Three different atoms in a one-dimensional trap

Atoms A, B and C of masses 1, 1 and 1 move on a continuous line, each in a harmonic trap with ħ = ω = 1. Pairs repel by gδ(x − x′), with g(AB) = 0, g(AC) = 10 and g(BC) = 3. E is the second level of odd parity of the internal motion, without the centre of mass's ½.

Bounds are rounded outwards (lower ones down, upper ones up); a tiny safety margin can shift even round values. Gaps come from the printed numbers.

In mass-scaled coordinates this is a plane oscillator, where a pair of reduced mass μ makes a δ line of strength γ = g√μ: 10√(1/2) = 7.0711 for AC and 3√(1/2) = 2.1213 for BC. Each ordering fills a wedge of angle φ, with cos²φ = (1/2) × (1/2)/1² = 1/4 (60.00°) for BAC, cos²φ = (1/2) × (1/2)/1² = 1/4 (60.00°) for ABC and cos²φ = (1/2) × (1/2)/1² = 1/4 (60.00°) for ACB. Free levels are 2, 2, 4, 4, 4, 4, 6, 6, …, and hard cores on all three pairs give 1 + 180°/60.00° in ABC, so 2 ≤ E ≤ 4.

In the free states with (1, 0) and (0, 1) quanta along and across AB, √π V = 7.0711 × [[1/4, 0.4330], [0.4330, 3/4]] + 2.1213 × [[1/4, −0.4330], [−0.4330, 3/4]] ≈ [[2.298, 2.143], [2.143, 6.894]], with eigenvalues 1.454 and 7.738, so first order estimates 2 + 7.738/√π = 6.366, beyond even the hard-core value.

Weinstein weakens each line by letting it act on only n Hermite modes. With G their free resolvent, each negative eigenvalue of 1/γ + G(ε) is a level lifted above ε. Take ε = 3.24 and the mode x exp(−x²/2), which leaves 1.74 for the motion across. On one line G = Γ(−0.62)/2Γ(−0.12) = 0.2085. Between lines whose directions differ by θ, √π G = Σⱼ C(2j, j) 4⁻ʲ cos²ʲ⁻¹θ (cos²θ − 2j sin²θ)/(2j + 2 − ε):
AC and BC, θ = 180° − 60.00°: −√(1/4) × [−1/1.24 − (5/8)/0.76 − (33/128)/2.76 − (85/1024)/4.76 − 0.0246/6.76 + …], so the whole series gives G = 0.4921.
On AC and BC, 1/γ + G = [[0.1414 + 0.2085, 0.4921], [0.4921, 0.4714 + 0.2085]], with eigenvalues −0.0041 and 1.03. Of two free levels under 3.24, one can stay, so E ≥ 3.24. At 3.29, [[0.396, 0.500], [0.500, 0.726]] lifts zero of two, too few.

Rayleigh–Ritz with polynomials in each wedge's polar coordinates gives upper bounds. Gaps are relative to the shift from 2, about 1.33.
n | trial functions | lower | upper | gap | time
1 | 6 | 3.24 | 3.88 | 48% | 60 ms
2 | 18 | 3.326 | 3.344 | 1.4% | 60 ms
4 | 60 | 3.33153 | 3.33209 | 0.042% | 70 ms
8 | 126 | 3.332005 | 3.332074 | 0.0052% | 0.10 s
16 | 270 | 3.3320637 | 3.3320738 | 0.00076% | 0.20 s
32 | 432 | 3.3320721 | 3.3320738 | 0.00013% | 0.45 s
So 3.3320721 ≤ E ≤ 3.3320738. Eight modes give 2.599 without AC (whose trial ⟨V⟩ is 0.158) and 2.850 without BC (whose trial ⟨V⟩ is 0.296).

The same methods enclose the other low levels of this symmetry.
level | free | bounds (lower at n = 8) | all cores hard
lowest | 2 | [2.327329, 2.327395] | 1 + 180°/60.00° ≈ 4.000 in BAC
third | 4 | [4.000000, 4.000001] | 1 + 180°/60.00° ≈ 4.000 in ACB
fourth | 4 | [4.29804, 4.29822] | 3 + 180°/60.00° ≈ 6.000 in BAC
fifth | 4 | [5.150095, 5.150105] | 3 + 180°/60.00° ≈ 6.000 in ABC
sixth | 4 | [5.25395, 5.25423] | 3 + 180°/60.00° ≈ 6.000 in ACB

Scaling all couplings:
g(AC), g(BC) | lower at n = 16 | upper
1, 0.3 | 2.3530659 | 2.3530662
5, 1.5 | 3.0021321 | 3.0021375
20, 6 | 3.608427 | 3.608441
100, 30 | 3.913654 | 3.913666